A Delsarte–Yudin test of the axes through a cyclic code of length 8 and dimension 6 over GF(2) as a ground state of exp(−4r²) on ℝP⁷

N = 32 undirected axes in ℝ⁸ act as classical particles. Two at an angle θ have the distance r = sin θ. The energy E sums exp(−4r²) over all 496 pairs, and E₀ is its minimum. The candidate is the axes through the sequences of length 8 over GF(2) that obey the linear recurrence with characteristic polynomial z⁶ + z⁴ + z² + 1, with each symbol replaced by ±1 and the whole vector normalized.

Bounds are rounded outwards (lower ones down, upper ones up). Unlike other decimals, differences from a bound (also as percentages) use its printed value.

Words that differ in w places have the inner product 1 − (1/4)w. The code is linear, and listing it gives each word's partners as 12 at w = 2, 38 at w = 4, 12 at w = 6, 1 at w = 8. Opposite points share an axis, so the counts at ± each inner product are added and halved.

With t = cos²θ, a pair has f(t) = exp(4t − 4). The zonal polynomials of ℝP⁷ are P₁ = (8t − 1)/7, P₂ = (40t² − 20t + 1)/21, P₃ = (896t³ − 840t² + 180t − 5)/231, … Decimals are calculated from unrounded values, and then rounded.
t | partners n | f | P₁ | P₂ | P₃
0 | 19 | 0.018316 | −1/7 | 1/21 | −5/231
1/4 | 12 | 0.049787 | 1/7 | −1/14 | 1/154
So E/N = ½ Σ n f = 0.47272. The candidate's structure factors S_k = 1 + Σ n P_k are S₁ = 0, S₂ = 22/21, S₃ = 2/3, so it's a 1-design. Any configuration's S_k are sums of squares, and for h = Σ c_k P_k,
2E/N = 32c₀ − h(1) + Σ n (f − h) + Σ_(k≥1) c_k S_k.
A bound needs h ≤ f and c₁, c₂, … ≥ 0.

Interpolating f at its own 0, 1/4, 1/4 gives Newton coefficients 0.018316, 0.12589, 0.29305, and h = 0.035883 + 0.17425 P₁ + 0.15385 P₂. It proves E₀/N ≥ 0.3921, and misses the candidate by (c₂S₂)/2 ≈ 0.0806.

With S₁ = 0 the 31 partners have the mean t = 3/31, so Jensen's inequality suggests a tangent there. At t = 3/31, f = 0.026973 and f′ = 0.10789, so the tangent is h = 0.030019 + 0.094407 P₁. The slack f − h = (t − 3/31)² f⁽²⁾(ξ)/2 is nonnegative, like every derivative of f. Hence E₀/N ≥ (32c₀ − h(1))/2 ≈ (32 × 0.030019 − 0.12443)/2, and
0.4180 ≤ E₀/N ≤ 0.4728.

These bounds differ by 0.0548, which is 43% of the 0.127 saved over random positions. Of the slack, 31.0% comes from t = 0 and 69.0% from t = 1/4. The candidate is not a ground state: numerical descent reaches a verified E/N ≤ 0.4214, which is below the candidate's E/N by 0.0513, or 94% of the gap. So 0.4180 ≤ E₀/N ≤ 0.4214.